Two-mode Dicke model of 10 qubits with a diamagnetic term and a direct dipole coupling

N = 10 qubits with Pauli matrices X, Y, Z couple to two untruncated modes through q = a + a†, q′ = b + b† and y = ΣXᵢ/√N. In units of a's quantum,
H = a†a + 4b†b + 0.125ΣZᵢ + 0.1q² + 0.3qy + 0.2q′y + 0.25y².
Enclose the ground energy E over all spin sectors, and ⟨q²⟩.

Bounds are rounded outwards (lower ones down, upper ones up), and product states' energies are rounded up. Gaps come from the printed numbers.

With |A|² = A†A, a†a = |a − a†|²/4 + q²/4 − 1/2, so the commuting coordinates x = (q, q′, y) have the potential xᵀKx/4, with K = [1.4, 0, 0.6; 0, 4, 0.4; 0.6, 0.4, 1]. The qubits' splitting is Δ = 0.25. If their total spin were an oscillator (Holstein–Primakoff), the squared frequencies would be the eigenvalues of diag(1, 4, 0.25)(K + diag(0, 0, 0.25)), so z³ − 17.7125z² + 27.5875z − 5.336 = 0 and z ≈ 0.226, 1.48, 16.0. The unrounded roots estimate E as (Σ√z − 5.25)/2 − 1.25 ≈ −1.0292. A product state with ⟨X⟩ = 0, and each mode in its best Gaussian state, gives E ≤ −0.9083. Ritz's method on 19470 permutation-symmetric states about it gives E ≤ −1.0282, a gain of C ≈ 0.120.

From below, subtract |A|²/4 for one operator A on each mode and each qubit, as if the ground state were a Gaussian in x.
For a: A = (a − a†) + 1.17q − 0.001q′ + 0.363y. Its commutator leaves (1.17 − 1)/2 = 0.085.
For b: A = 2(b − b†) − 0.003q + 1.999q′ + 0.179y. Its commutator leaves (3.998 − 4)/2 = −0.001.
For a qubit: A = −icY + 0.452(X − y/√10) + (0.173q + 0.043q′ + 1.019y)/√10. Its own X has the weight 0.452 + (1.019 − 0.452)/10 = 0.5087, so c = 0.25/0.5087 ≈ 0.49145 makes the commutator supply 0.125Z. In the sum over the group, Σ(X − y/√N)² = N − y² and its cross terms cancel, so the group costs 10(c² + 0.452²)/4 ≤ 1.1146.
Let W's rows be the linear forms in x that end each A. What is left of K is
K + diag(0, 0, 0.452²) − WᵀW = [0.001162, −0.000272, −0.00046; −0.000272, 0.002149, −0.001275; −0.00046, −0.001275, 0.002133].
That is positive semidefinite, with the nonzero pivots 0.0012, 0.0021, 0.0010, so E ≥ 0.085 − 0.001 − 1.1146 = −1.0306.

With more digits, and with parts of W left out:
restriction | lower bound | gap/C | time
no x in the modes' A (adiabatic) | −3.596 | 21 | 10 ms
W diagonal | −1.406 | 3.1 | 10 ms
no q or q′ in the qubits' A | −1.039 | 0.090 | 10 ms
no y in the modes' A | −1.108 | 0.67 | 10 ms
no restriction | −1.0295 | 0.011 | 10 ms
The oscillator estimate lies inside the enclosure.

Re-optimized squares give H + 0.05q² ≥ −0.9862 and H − 0.05q² ≥ −1.0767. Subtracting E ≤ −1.0282 and dividing shows 0.84 ≤ ⟨q²⟩ ≤ 0.97 in the ground state, where a's vacuum has 1.

With one thing changed, and C taken afresh in each row:
change | product state's ⟨X⟩ | its energy | oscillator estimate | E | gap/C
mode–qubit couplings × 0.25 | 0 | −0.9083 | −1.0054 | [−1.0058, −1.0042] | 0.017
× 0.5 | 0 | −0.9083 | −1.0099 | [−1.0102, −1.0087] | 0.015
× 0.75 | 0 | −0.9083 | −1.0176 | [−1.0180, −1.0165] | 0.014
× 1.5 | 0 | −0.90839 | −1.06872 | [−1.06904, −1.06826] | 0.0049
× 2 | 0.499 | −0.9212 | −1.1716 | [−1.1724, −1.1696] | 0.011
each N × 4 | 0 | −4.65839 | −4.77924 | [−4.77929, −4.77899] | 0.0025
each N × 20 | 0 | −24.658392 | −24.779241 | [−24.779250, −24.779192] | 4.8e-4